Weighted clusters for the spin-1 Heisenberg model on a bond-depleted diamond lattice, J = (−1, 0.8, 0.8)

Spins 1 sit on an infinite diamond lattice with 1/8 of its bonds removed. Its 3D cell has eight sites (A1 to A4, B1 to B4), and B3(0,0,−1) is B3 shifted by (0,0,−1) cells. Each cell's 14 bonds form three symmetry classes:
class 1, J₁ = −1: A1–B1, A1–B3(0,0,−1), A2–B2(0,0,−1), A2–B4, A3–B1, A3–B3, A4–B2, A4–B4 (making chains)
class 2, J₂ = 0.8: B1–B4(0,−1,0), B2–B3(−1,1,0) (making dimers)
class 3, J₃ = 0.8: A1–A2, A1–A2(1,0,0), A3–A4, A3–A4(1,0,0) (making chains)
H = Σ J Sᵢ·Sⱼ counts each bond once, with ħ = 1. Bound the ground-state energy per site, e.

Bounds are rounded outwards (lower ones down, upper ones up). Gaps and percentages come from the printed numbers.

Let c₁, c₂, c₃ be the means of ⟨S·S⟩ over each class. Then e = −c₁ + 0.2 c₂ + 0.4 c₃. Adding angular momenta shows −c₁ ≥ −1 on a bond, c₂ ≥ −2 on a bond and 2c₃ ≥ −3 on a two-arm star (A1, A2, A2(1,0,0)). Multiplying by 1, 0.2 and 0.2 and summing gives e ≥ −2.0000.

Any state bounds e from above. These repeat a unit along the given cell vectors, perhaps with commuting or disjoint gates on top, so that interval arithmetic can evaluate them on the infinite lattice.
optimized unit | repeated by | e ≤
eight unentangled spins | (1,0,0) (0,1,0) (0,0,1) | −1.6 + 10⁻⁶
eight spins with 14 commuting gates exp(−iθSᶻSᶻ), one a bond, in local axes | (1,0,0) (0,1,0) (0,0,1) | −1.6815
two 8-site clusters | (2,0,0) (1,0,−1) (0,1,0) | −1.6733
one 10-site and one 6-site cluster joined by five 3-site gates | (1,1,0) (1,0,−1) (1,−1,0) | −1.6869

For Anderson's cluster bound, spread one cell's total couplings, −8 for c₁, 1.6 for c₂ and 3.2 for c₃, over the matching terms in a cluster, to make an operator W. Averaged over its symmetry copies, ⟨W⟩ = 8e in the ground state, so e ≥ λ/8 for its lowest eigenvalue λ. The weights can be tuned, and other terms added with weights that cancel over equivalent places, since neither changes that average. These are five of 30 clusters tried with tuned weights, each the best trade-off of bound and simplicity in its size range, except IV, picked as a weaker contrast:
I, a class-1 bond with three of its five neighbours: A1, B1, A2, A2(1,0,0), B4(0,−1,0)
II, a class-1 bond with four of its five neighbours: A1, B1, A2, A2(1,0,0), A3, B4(0,−1,0)
III, B1 with its three neighbours and four further sites: B1, B4(0,−1,0), A1, A3, A2, A4, A2(1,0,0), A4(1,0,0)
IV, a hexagon with two of its ten neighbours: A1, B1, A3, A4(1,0,0), B4(1,0,0), A2(1,0,0), B4(0,−1,0), B1(1,1,0)
V, B1 with its three neighbours and six further sites: B1, B4(0,−1,0), A1, A3, A2(0,−1,0), A4(0,−1,0), A2, A4, A2(1,0,0), A4(1,0,0)

The table has certified lower bounds on e, with the number of free weights in brackets. The gap is from a row's best bound to the best trial state's energy, relative to that energy's magnitude, 1.6869.
cluster | sites | bonds by class | equal weights | tuned weights | added pair terms | added four-site terms | gap | seconds
I | 5 | 1+1+2 | −1.8307 | −1.8307 (1) | −1.8307 (2) | none free | 8.5% | <0.1
II | 6 | 2+1+2 | −1.8455 | −1.8307 (2) | −1.8305 (6) | −1.8305 (7) | 8.5% | 0.1
III | 8 | 2+1+4 | −1.7816 | −1.7816 (1) | −1.7789 (6) | none free | 5.5% | 0.5
IV | 8 | 4+2+2 | −1.8616 | none free | none free | none free | 10% | 0.1
V | 10 | 4+1+4 | −1.7729 | −1.7636 (2) | −1.7536 (12) | not run | 4.0% | 28
On V, tuned weights close 11% of the gap from −1.7729 and added pair terms 12%. The 6 sites of II beat the 8 of IV by 0.0311.

Number the sites of V from 1 to 10. Each row's terms share its weight evenly.
for | terms | equal weight | mean in a ground state of that W | tuned weight
c₁ | 1–3, 1–4 | −4 | 0.913 | −6.2
c₁ | 2–5, 2–6 | −4 | 0.976 | −1.8
c₂ | 1–2 | 1.6 | −1.363 | 1.6
c₃ | 3–7, 4–8 | 1.6 | −1.389 | 1.6
c₃ | 3–9, 4–10 | 1.6 | −1.389 | 1.6
Equal weights let c₁ be 0.913 on 1–3 but 0.976 on the equivalent 2–5. Tuning gives these two terms the weights −3.1 and −0.90, and both means become 0.946 in a mixture of the tuned W's lowest states. For total Sᶻ = 2, 3, 4, 5, 6, W's lowest levels are −14.1084, −14.1084, −14.1084, −12.9664, −11.5589, and no other sector goes below the least of them. With these rounded weights, interval Cholesky factorization proves W ≥ −14.1084, so e ≥ −1.7636.

That optimum still tells apart operators that the lattice makes equivalent. Added terms equalize the set below, the best of up to four tried, using three of the ten further free weights.
added terms | mean beforehand | weight
S·S on 3–4 | 0.884 | −1.31
S·S on 5–6 | 1.000 | 0.7
S·S on 7–8 | 0.940 | 0.31
S·S on 9–10 | 0.940 | 0.3
The five earlier weights are now −4.97, −3.03, 1.6, 1.6, 1.6. With this rounding, W ≥ −14.0294, so e ≥ −1.7537, a gain of 0.0099. The table's −1.7536 comes from a separate certificate, with all twelve free weights tuned to seven decimals.

The best lower bound is the table's entry for V with added pair terms, whose certificate isn't printed. So −1.7536 ≤ e ≤ −1.6869, which is 0.0869 to 0.1536 below the unentangled state's −1.6. Quantum Monte Carlo on 1536 sites at temperature 1/20 gives an uncertified −1.7002 ± 0.0003, 80% of the way from the lower bound to the upper.
uncertified mean | optimum of cluster V | best trial state | difference × coefficient in e
c₁ | 0.9510 | 0.9395 | 0.0115
c₂ | −1.3626 | −1.3189 | 0.0087
c₃ | −1.3250 | −1.2091 | 0.0464
The last column adds up to 0.0666, which differs from cluster V's gap of 0.0667 owing to rounding.

Retuning cluster III, without added terms, at other values of J₂ gives these bounds, beside its uncertified means:
J₂ | e ≥ | c₁ | c₂ | c₃
0.2 | −1.5781 | 0.98 | −1.15 | −1.36
0.4 | −1.6408 | 0.97 | −1.33 | −1.34
0.6 | −1.7095 | 0.96 | −1.41 | −1.33
1 | −1.8559 | 0.95 | −1.51 | −1.33
1.2 | −1.9320 | 0.94 | −1.54 | −1.32
1.6 | −2.0882 | 0.92 | −1.59 | −1.33
Used as a trial state at another J₂, the original ground state has energy e + (0.25 c₂)(J₂ − 0.8), which can't be below that row's bound. Since e ≤ −1.6869, J₂ = 0.2 gives c₂ ≤ (−1.5781 + 1.6869)/(−0.15) ≤ −0.725.